The one-dimensional soft-Coulomb model of [H–Li–H–H]²⁺

Four electrons on a continuous line repel by w(r) = 1/√(r² + 2.25), in atomic units. Fixed nuclei of charges 1, 3, 1 and 1 at x = −6, −2, 2 and 6 attract each with v(x) = −1/√((x + 6)² + 2.25) − 3/√((x + 2)² + 2.25) − 1/√((x − 2)² + 2.25) − 1/√((x − 6)² + 2.25). E is the lowest singlet, and E′ the lowest triplet. Nuclear repulsion is not included.

Bounds, including those on v and orbital energies, are rounded outwards (lower ones down, upper ones up). Gaps come from the printed numbers.

Cutting the line at ±15 with Neumann conditions can only lower E, and v ≥ −0.445 outside. With one, two, three or four electrons out there, their repulsion dropped and the rest bounded as below, the energy is at least −5.039 − 0.445 = −5.484, −3.948 − 2 × 0.445 = −4.838, −2.237 − 3 × 0.445 = −3.572 or −4 × 0.445 = −1.780. So a lower bound for |x| < 15 holds on the whole line, up to −5.484.

At the nuclei, v(−6) = −2/3 − 3/√18.25 − 1/√66.25 − 1/√146.25 = −1.574, v(−2) = −1/√18.25 − 2 − 1/√18.25 − 1/√66.25 = −2.591, v(2) = −1/√66.25 − 3/√18.25 − 2/3 − 1/√18.25 = −1.726 and v(6) = −1/√146.25 − 3/√66.25 − 1/√18.25 − 2/3 = −1.352. Inside the cuts, orbitals 1 to 5 have energies of at least −2.237, −1.740, −1.524, −1.339, −1.190. Dropping w gives E ≥ −2 × 2.237 − 2 × 1.740 = −7.954.

A preliminary trial state gives E ≤ −5.84. Bazley's inequality w ≥ P[P(w + c)⁻¹P]⁻¹P − c holds for any projection P and shift c > 0. If P keeps the orbital products with energy under the cutoff −5.84 + 6c, all others stay at or above −5.84, and a finite matrix gives the bound. Projected singly, the pairs in the orbitals (1,1,2,2), even or odd under exchange, would trade means for harmonic means:
pair | number | ⟨w⟩ | 1/⟨1/(w + 0.05)⟩ − 0.05
(1,1) even | 1 | 0.541 | 0.513
(1,2) odd | 3 | 0.413 − 0.054 ≈ 0.359 | 0.329
(1,2) even | 1 | 0.413 + 0.054 ≈ 0.467 | 0.418
(2,2) even | 1 | 0.395 | 0.325
First order is about −7.954 + 0.541 + 3 × 0.359 + 0.467 + 0.395 ≈ −5.474. The cutoff −5.54 keeps 232 singlets and gives −5.847. The best trial state's main configurations in the first eight orbitals have these uncertified weights.
orbitals | energy | in that matrix's lowest state | in the best trial state
(1,1,2,4) | −2 × 2.237 − 1.740 − 1.339 = −7.553 | 0.3807 | 0.3801
(1,1,2,2) | −2 × 2.237 − 2 × 1.740 = −7.954 | 0.1975 | 0.1977
(1,1,3,3) | −2 × 2.237 − 2 × 1.524 = −7.522 | 0.0937 | 0.0929
(1,1,4,4) | −2 × 2.237 − 2 × 1.339 = −7.152 | 0.0802 | 0.0805
(1,1,2,3) | −2 × 2.237 − 1.740 − 1.524 = −7.738 | 0.0558 | 0.0557
(1,1,2,5) | −2 × 2.237 − 1.740 − 1.190 = −7.404 | 0.0555 | 0.0544
(1,1,3,5) | −2 × 2.237 − 1.524 − 1.190 = −7.188 | 0.0401 | 0.0396
all others | – | 0.0965 | 0.0991

Rayleigh–Ritz with walls at ±15 gives upper bounds, and gaps are relative to w's effect, 2.11.
c | cutoff | Neumann states | lower | upper | gap | time
0.05 | −5.54 | 232 | −5.8468 | −5.8429 | 0.18% | 0.34 s
0.2 | −4.64 | 825 | −5.84441 | −5.84348 | 0.044% | 1.2 s
So −5.84441 ≤ E ≤ −5.84348. Removing electrons in turn (the least spin is lowest, by Lieb–Mattis) leaves [H–Li–H–H]³⁺ in [−5.03799, −5.03769], costing 0.80549 to 0.80672, then [H–Li–H–H]⁴⁺ in [−3.94712, −3.94711], costing 1.09057 to 1.09088, then [H–Li–H–H]⁵⁺ in [−2.23613, −2.23612], costing 1.71098 to 1.71100.

The same method encloses the other state.
state | bound without w (inside the cuts) | main orbitals and weight | lower | upper | minus E
lowest triplet | −7.738 | (1,1,2,3), 37% | −5.83067 | −5.82969 | [0.01281, 0.01472]

Moving the four nuclei gives:
spacings | nuclear repulsion | that plus E | E′ − E (≥ 0 by Lieb–Mattis)
3, 3, 3 | 7w(3) + 4w(6) + w(9) = 2.8434 | [−3.61510, −3.61422] | [0.05527, 0.05776]
3.5, 3.5, 3.5 | 7w(3.5) + 4w(7) + w(10.5) = 2.4913 | [−3.63150, −3.63061] | [0.02772, 0.03021]
4, 4, 4 | 7w(4) + 4w(8) + w(12) = 2.212702 | [−3.63171, −3.63077] | [0.01281, 0.01472]
4.5, 4.5, 4.5 | 7w(4.5) + 4w(9) + w(13.5) = 1.9877 | [−3.6270, −3.6254] | [0.0035, 0.0078]
5.5, 5.5, 5.5 | 7w(5.5) + 4w(11) + w(16.5) = 1.6485 | [−3.6178, −3.6150] | [0, 0.0036]
So along this path the total has a local minimum between (3, 3, 3) and (4.5, 4.5, 4.5).